Ring puckering of selenetane

Let x measure the puckering of the four-membered ring in selenetane (SMILES C1C[Se]C1), as mass-weighted distance from planarity along a relaxed path, in units of 2.1 √u Å. In cm⁻¹, on the whole line,

H = −3.82 d²/dx² + V, V = −1302x² + 846x⁴.

V was fitted to MP2/def2-TZVP energies for |x| ≤ 1.4 (rms error 3 cm⁻¹); the rounded numbers define H. Bound the lowest even and odd levels, E₀ and E₁, and their difference δ. All claims are about this model, not about experiment.

Bounds, including derived ones and any figure marked "at most", are rounded outwards (lower ones down, upper ones up). Widths, ratios and the percentage come from the printed numbers.

V has minima of −500.95 at x = ±0.877, with harmonic quantum 199.5. A tangent to V as a function of x² is an oscillator that lies under it:

V ≈ −502.25 + 1.686x² + 846(x² − 0.7705)².

Dropping the last term gives E₀ ≥ −499.8, from −502.25 + √(3.82·1.686). That falls short of the best upper bound below by 99% of the zero-point energy, 97.10. The tangent at x² = 0.778 gives E₁ ≥ −489.9, from −512.07 + 3√(3.82·14.376).

Bazley and Fox keep part of what was dropped: R² ≥ RPR for any projector P. For that take

V = −2444.94 + 1574.4x² + 846(x² − 1.7)².

Its oscillator has states |n⟩ at −2444.94 + 77.5513(2n + 1), and R = x² − 1.7 has ⟨n|R|n⟩ = 0.02463(2n + 1) − 1.7 and ⟨n + 2|R|n⟩ = 0.02463√((n + 1)(n + 2)). The rest of V is 846R². With P on the first N states of a given parity, only finitely many levels move. For N = 1, R|0⟩ = −1.675|0⟩ + 0.03483|2⟩, so the even block is

[7.2, −49.4; −49.4, −2056.2],

with lowest eigenvalue at least −2058; the first unmoved even level is −1747. The smaller of the two bounds E₀, and is still below the tangent bound. Upper ends in the table are Ritz values in the same N + 1 states.

N | E₀ | E₁ | δ | width/final δ | time
1 | [−2058, −67] | [−1903, −106] | [−1836, 1952] | 1300000 | 6 ms
2 | [−1749, −165] | [−1594, −214] | [−1429, 1535] | 1000000 | 8 ms
4 | [−1134, −332] | [−982, −358] | [−650, 776] | 500000 | 8 ms
6 | [−541, −397] | [−427, −401] | [−30, 140] | 60000 | 9 ms
8 | [−404.28, −403.84] | [−404.12, −403.84] | [−0.28, 0.44] | 250 | 10 ms
10 | [−403.8568, −403.8537] | [−403.85205, −403.85139] | [0.0016, 0.0055] | 1.4 | 10 ms
12 | [−403.85440, −403.85426] | [−403.851459, −403.851446] | [0.00280, 0.00296] | 0.056 | 20 ms
14 | [−403.8542873, −403.8542846] | [−403.85144830, −403.85144791] | [0.0028363, 0.0028394] | 0.0011 | 20 ms
16 | [−403.854284950, −403.854284902] | [−403.851447969, −403.851447960] | [0.002836933, 0.002836990] | 2.0×10⁻⁵ | 20 ms

The two brackets separate at N = 10. At N = 6 the lower bound on E₀ is off by at most 140 and the upper one by at most 6.9. The last row also gives E₂ in [−221.97900, −221.97899] and E₃ in [−221.66397, −221.66396]. Since E₀ < V(0) = 0, the ground state of selenetane dips at planarity; the higher eigenvalues of the last row's matrices show that exactly 6 levels lie below the barrier. The splitting is 85.049 to 85.051 MHz. E₃ − E₂ is 110 times δ. The semiclassical estimate 199.5·exp(−9.978)/√(eπ) = 0.00317, with the barrier integral at the harmonic level, is 1.12 times δ.

With the same V and other masses, and R chosen afresh for each:

change | kinetic coefficient | N | E₀ | δ | lower end/0.002836933
D for H throughout | 2.48 | 18 | [−422.279, −422.278] | [0.00010253, 0.00010255] | 0.0361
T for H throughout | 1.85 | 24 | [−432.793, −432.792] | [6.9786×10⁻⁶, 6.9787×10⁻⁶] | 0.00246

Gaps and ratios use the printed bounds unless stated. Intermediate decimals and uncertified values are each rounded from full precision. The final bounds are the row N = 16, and the worked block is the row N = 1.